H at 10 bohr from a hard wall, in an electric field of 0.0025, m = 2: a lower bound from the local energy, built term by term

An electron moves at distance r from a nucleus of charge 1 fixed at the origin. An electric field of 0.0025 is parallel to z. A hard wall confines it to z ≥ −10. E is the lowest level with angular momentum 2 about the z axis. In atomic units
  H = −∇²/2 + V, with V = z/400 − 1/r.
A large variational calculation gives E ≈ −0.0544911 (computed). The task is to prove a lower bound without a basis set.

The configurations are |z| ≤ r with z ≥ −10. The lowest state is unique and has no nodes beyond those that its symmetry forces, so it is χ times a function of r and z, where χ = (x + iy)². As ∇²χ = 0, ∇²(χf) = χΔf, where Δf = ∇²f + 2∇χ·∇f/χ. Then
  |∇r|² = 1, |∇z|² = 1, ∇r·∇z = z/r, Δr = 6/r, Δz = 0.

The local energy of φ = χ exp(−S) is
  W = Hφ/φ = V + ΔS/2 − |∇S|²/2.
For any state ψ of this form, integration by parts gives ⟨ψ|H − W|ψ⟩ = ∫|∇ψ − ψ∇φ/φ|²/2 ≥ 0, so E ≥ inf W (Barta's inequality). Here S must be finite inside the region. It may have cusps, but no kink across a surface, which would add a delta function to W. W is concave in the coefficients of S, so optimizing them is a convex problem with one constraint for each configuration, and only a few constraints are active. Adding a multiple of f to S changes W at the rate Δf/2 − ∇S·∇f. It can raise the best bound by at most its coefficient times the sum of these rates, weighted by the active constraints' Lagrange multipliers. Limits are for ε → 0⁺. Where W diverges, the constraint is that its leading coefficient is not negative, and the rates are those of that coefficient. The rates use the printed coefficients. Multipliers and optimized values are only computed. The multipliers add up to 1, apart from those where W diverges, and negligible ones are left out. “Proved” means that W ≥ the bound, with its denominators cleared, was verified rigorously for all configurations by Bernstein subdivision. Proved bounds are rounded down, and the gaps and their percentages come from the bounds and E as printed.

Start with S = αr + βz + γ ln(10 + z), for which
  W = (3α − 1)/r − α²/2 + z/400 − γ/(2(10 + z)²) − (β + γ/(10 + z))²/2 − αz(β + γ/(10 + z))/r.
With γ = −0.3, β = 0.08 and α = 0.34, E ≥ −0.0646 is proved, which leaves a gap of 0.010 to the computed E.
At the optimum, the active constraints are:
  (1) r = 1/ε + 5, z = −5 (far away, at 90° to +z): W → −α²/2 − β²/2 − βγ/5 − γ²/50 − γ/50 − 1/80, multiplier 0.47
  (2) r = 7.7, z = −7.7 (along −z): multiplier 0.28
  (3) r = 2.9, z = 2.9 (along +z): multiplier 0.25
Constraint (1) lies on r = 1/ε − z, where
  W → −α²/2 + z/400 − γ/(2(10 + z)²) − (β + γ/(10 + z))²/2.

Each new term comes from a scan of simple ones, with constants sized from the variational wave function. Every candidate in turn is added, with all the coefficients roughly optimized, and one is picked by how much of the gap it closes, with a penalty for a long Δf. The other candidates shown are sampled afterwards, favouring those that gain, but leaving out any that beat it or nearly tie. Pairs of the candidates shown are tried too, though some may be skipped. A pair is kept only if it looks clearly better than those tried that include the term picked and have no tiny coefficient. The search also tries dropping a term that it added earlier, or changing any constant in it. These tries are reported only when they are adopted.

Round 1. About 50 candidates are tried for a term δf, including these:
  f = z³/(30 + r)³, Δf = 6z/(30 + r)³ − 36z³/(r(30 + r)⁴) + 12z³/(30 + r)⁵.
  f = ln(30 + r² − z²), Δf = 12/(30 + r² − z²) − 4r²/(30 + r² − z²)² + 4z²/(30 + r² − z²)².
  f = ln(100 + r² − z²), Δf = 12/(100 + r² − z²) − 4r²/(100 + r² − z²)² + 4z²/(100 + r² − z²)².
  f = z²/(100 + r²), Δf = 2/(100 + r²) − 22z²/(100 + r²)² + 8r²z²/(100 + r²)³.
  f = ln(3 + r + z), Δf = 6/(r(3 + r + z)) − 2/(3 + r + z)² − 2z/(r(3 + r + z)²).
With all the coefficients optimized again:
  f | rates at (1), (2), (3) | weighted sum | best δ | bound
  z³/(30 + r)³ | 0, 0.0011, −0.00014 | 0.00027 | 6.9 | −0.0626
  ln(30 + r² − z²) | 0, 0.2, 0.2 | 0.11 | 0.097 | −0.0591
  ln(100 + r² − z²) | 0, 0.06, 0.06 | 0.032 | 0.25 | −0.0606
  z²/(100 + r²) | 0, −0.040, −0.018 | −0.016 | −0.75 | −0.0581
  ln(3 + r + z) | 0, 0.13, 0.0016 | 0.037 | 0.084 | −0.0625
Keep z²/(100 + r²), so that S = αr + βz + γ ln(10 + z) + δz²/(100 + r²).
With δ = −0.8, γ = −0.7, β = 0.116 and α = 0.3396, E ≥ −0.0582 is proved, which leaves a gap of 0.0037.
At the optimum, the active constraints are:
  (1) r = 4.2, z = 0.8 (at 79° to +z): multiplier 0.43
  (2) r = 1/ε + 3, z = −3 (far away, at 90° to +z): W → −α²/2 − β²/2 − βγ/7 − γ²/98 − γ/98 − 3/400, multiplier 0.32
  (3) r = 20.6, z = −4.4 (at 102° to +z): multiplier 0.19
  (4) r = 8.4, z = −8.4 (along −z): multiplier 0.06
Constraint (4) lies on r = −z, where
  W = (1 − 3α)/z + z/400 − γ/(2(10 + z)²) + δ/(100 + z²) − 11δz²/(100 + z²)² + 4δz⁴/(100 + z²)³ − (α − β − γ/(10 + z) − 2δz/(100 + z²) + 2δz³/(100 + z²)²)²/2.

Round 2. About 45 candidates are tried for a term ηf, including these:
  f = 1/(3 + r + z), Δf = −6/(r(3 + r + z)²) + 4/(3 + r + z)³ + 4z/(r(3 + r + z)³).
  f = 1/(3 + r − z), Δf = −6/(r(3 + r − z)²) + 4/(3 + r − z)³ − 4z/(r(3 + r − z)³).
  f = z³/(10 + r)³, Δf = 6z/(10 + r)³ − 36z³/(r(10 + r)⁴) + 12z³/(10 + r)⁵.
  f = 1/(30 + r − z), Δf = −6/(r(30 + r − z)²) + 4/(30 + r − z)³ − 4z/(r(30 + r − z)³).
  f = rz, Δf = 8z/r. It makes ε²W → −η²/2 at r = 1/ε, z = 0, so η = 0.
  f = z²/(30 + r)², Δf = 2/(30 + r)² − 20z²/(r(30 + r)³) + 6z²/(30 + r)⁴.
With all the coefficients optimized again:
  f | rates at (1), (2), (3), (4) | weighted sum | best η | bound
  1/(3 + r + z) | 0.00056, 0, 0.00057, −0.040 | −0.0021 | −0.32 | −0.0578
  1/(3 + r − z) | −0.0053, 0, 0.00045, 0.0027 | −0.0020 | −0.49 | −0.0578
  z³/(10 + r)³ | 0.00073, 0, −0.00036, 0.017 | 0.0013 | 1.1 | −0.0574
  1/(30 + r − z) | −0.00038, 0, 0.00010, 0.00044 | −0.00012 | −22 | −0.0573
  z²/(30 + r)² | 0.00069, 0, 0.00019, −0.0062 | −0.000039 | no gain (meaning under about 1% of what is left to gain)
Keep 1/(30 + r − z), so that S = αr + βz + γ ln(10 + z) + δz²/(100 + r²) + η/(30 + r − z).
With η = −20, δ = −0.4, γ = −0.55, β = 0.121 and α = 0.323, E ≥ −0.0574 is proved, which leaves a gap of 0.0029.
At the optimum, the active constraints are:
  (1) r = 7.2, z = 0.8 (at 84° to +z): multiplier 0.63
  (2) r = 16, z = −4 (at 104° to +z): multiplier 0.28
  (3) r = 7.9, z = −7.9 (along −z): multiplier 0.09

Round 3. About 45 candidates are tried for a term ζf, including these:
  f = z²/(10 + r), Δf = 2/(10 + r) − 10z²/(r(10 + r)²) + 2z²/(10 + r)³.
  f = z²/(300 + r²), Δf = 2/(300 + r²) − 22z²/(300 + r²)² + 8r²z²/(300 + r²)³.
  f = ln(30 + z²), Δf = 2/(30 + z²) − 4z²/(30 + z²)².
  f = z³/(10 + r)³.
  f = ln(100 + r² − z²).
  f = r², Δf = 14. It makes ε²W → −2ζ² at r = 1/ε, z = 0, so ζ = 0.
With all the coefficients optimized again:
  f | rates at (1), (2), (3) | weighted sum | best ζ | bound
  z²/(10 + r) | 0.049, 0.023, −0.37 | 0.0040 | 0.061 | −0.05716
  z²/(300 + r²) | 0.00241, 0.00110, −0.0187 | 0.00014 | 1.0 | −0.05721
  ln(30 + z²) | 0.027, −0.0026, −0.082 | 0.0089 | 0.082 | −0.05698
  z³/(10 + r)³ | 0.00043, −0.00055, 0.014 | 0.0014 | 0.81 | −0.05650
  ln(100 + r² − z²) | 0.0034, −0.016, 0.06 | 0.0031 | 0.16 | −0.05688
Keep z³/(10 + r)³, so that S = αr + βz + γ ln(10 + z) + δz²/(100 + r²) + η/(30 + r − z) + ζz³/(10 + r)³.
With ζ = 0.8, η = −20, δ = −0.42, γ = −0.69, β = 0.134 and α = 0.324, E ≥ −0.0566 is proved, which leaves a gap of 0.0021.
At the optimum, the active constraints are:
  (1) r = 8.3, z = −0.5 (at 93° to +z): multiplier 0.65
  (2) r = 13, z = −3.5 (at 106° to +z): multiplier 0.24
  (3) r = 4.7, z = 4.7 (along +z): multiplier 0.06
  (4) r = 8.2, z = −8.2 (along −z): multiplier 0.05
Constraint (3) lies on r = z, where
  W = (900α − η − 300)/(300z) + z/400 − γ/(2(10 + z)²) + 3ζz/(10 + z)³ − 18ζz²/(10 + z)⁴ + 6ζz³/(10 + z)⁵ + δ/(100 + z²) − 11δz²/(100 + z²)² + 4δz⁴/(100 + z²)³ − (α + β + γ/(10 + z) + 3ζz²/(10 + z)³ − 3ζz³/(10 + z)⁴ + 2δz/(100 + z²) − 2δz³/(100 + z²)²)²/2.

Round 4. About 45 candidates are tried for a term κf, including these:
  f = z³/(3 + r)², Δf = 6z/(3 + r)² − 24z³/(r(3 + r)³) + 6z³/(3 + r)⁴.
  f = ln(30 + z²).
  f = z²/(300 + r²).
  f = ln(20 + z), Δf = −1/(20 + z)².
  f = z/(3 + r), Δf = 2z/(3 + r)³ − 8z/(r(3 + r)²).
  f = z/(10 + r), Δf = 2z/(10 + r)³ − 8z/(r(10 + r)²).
With all the coefficients optimized again:
  f | rates at (1), (2), (3), (4) | weighted sum | best κ | bound
  z³/(3 + r)² | −0.012, −0.032, −0.52, 0.73 | −0.010 | −0.042 | −0.05642
  ln(30 + z²) | 0.034, 0.00027, −0.069, −0.097 | 0.013 | 0.051 | −0.05613
  z²/(300 + r²) | 0.0028, 0.0012, −0.0099, −0.023 | 0.00036 | 0.25 | −0.05645
  ln(20 + z) | −0.00287, 0.00170, −0.0168, 0.0432 | −0.00031 | −0.49 | −0.05645
  z/(3 + r) | −0.0025, 0.0025, −0.077, 0.039 | −0.0037 | −0.11 | −0.05627
  z/(10 + r) | −0.0015, 0.0021, −0.035, 0.027 | −0.0012 | −0.34 | −0.05624
Keep ln(30 + z²), so that S = αr + βz + γ ln(10 + z) + δz²/(100 + r²) + η/(30 + r − z) + ζz³/(10 + r)³ + κ ln(30 + z²).
With κ = 0.05, ζ = 1.1, η = −30, δ = −0.6, γ = −0.78, β = 0.151 and α = 0.315, E ≥ −0.05619 is proved, which leaves a gap of 0.0017.
At the optimum, the active constraints are:
  (1) r = 11.5, z = −3.8 (at 109° to +z): multiplier 0.464
  (2) r = 6.4, z = 0 (at 90° to +z): multiplier 0.25
  (3) r = 7.5, z = 2.3 (at 72° to +z): multiplier 0.23
  (4) r = 8.5, z = −8.5 (along −z): multiplier 0.03
  (5) r = 10, z = 10 (along +z): multiplier 0.02
  (6) r = 5, z = 5 (along +z): multiplier 0.006
Constraint (2) lies on z = 0, where
  W = (3α − 1)/r + κ/30 − γ/200 + δ/(100 + r²) − 3η/(r(30 + r)²) + 2η/(30 + r)³ − (α − η/(30 + r)²)²/2 − (β + 0.1γ + η/(30 + r)²)²/2.

Round 5. About 40 candidates are tried for a term νf, including these:
  f = r²/(30 + r), Δf = 14/(30 + r) − 10r/(30 + r)² + 2r²/(30 + r)³.
  f = ln(10 + r + z), Δf = 6/(r(10 + r + z)) − 2/(10 + r + z)² − 2z/(r(10 + r + z)²).
  f = ln(5 + z²), Δf = 2/(5 + z²) − 4z²/(5 + z²)².
  f = 1/(30 + r + z), Δf = −6/(r(30 + r + z)²) + 4/(30 + r + z)³ + 4z/(r(30 + r + z)³).
  f = ln(10 + z²), Δf = 2/(10 + z²) − 4z²/(10 + z²)².
With all the coefficients optimized again:
  f | rates at (1), (2), (3), (4), (5), (6) | weighted sum | best ν | bound
  r²/(30 + r) | −0.018, 0.061, 0.032, −0.11, −0.041, 0.074 | 0.011 | 0.045 | −0.05582
  ln(10 + r + z) | −0.0010, 0.0012, −0.0093, 0.035, −0.021, −0.015 | −0.0018 | −0.25 | −0.05587
  ln(5 + z²) | −0.0578, 0.2, −0.0743, −0.158, −0.0896, −0.156 | −0.0014 | no gain
  1/(30 + r + z) | 0.000011, −0.000019, 0.00012, −0.00039, 0.00025, 0.00019 | 0.000022 | 20 | −0.05587
  ln(10 + z²) | −0.034, 0.1, −0.028, −0.15, −0.085, −0.13 | −0.0042 | no gain
Keep r²/(30 + r), so that S = αr + βz + γ ln(10 + z) + δz²/(100 + r²) + η/(30 + r − z) + ζz³/(10 + r)³ + κ ln(30 + z²) + νr²/(30 + r).
With ν = 0.045, κ = 0.04, ζ = 1, η = −46, δ = −0.5, γ = −0.76, β = 0.16 and α = 0.2877, E ≥ −0.05587 is proved, which leaves a gap of 0.0014.

In all, S = 0.2877r + 0.16z − 0.76 ln(10 + z) − 0.5z²/(100 + r²) − 46/(30 + r − z) + z³/(10 + r)³ + 0.04 ln(30 + z²) + 0.045r²/(30 + r)
gives E ≥ −0.05587. The gap is 14% of the first one. Optimized, all the terms give −0.05582, and leaving out one that was added earlier would give:
  without z²/(100 + r²): −0.0571
  without 1/(30 + r − z): −0.0569
  without z³/(10 + r)³: −0.05647
  without ln(30 + z²): −0.05622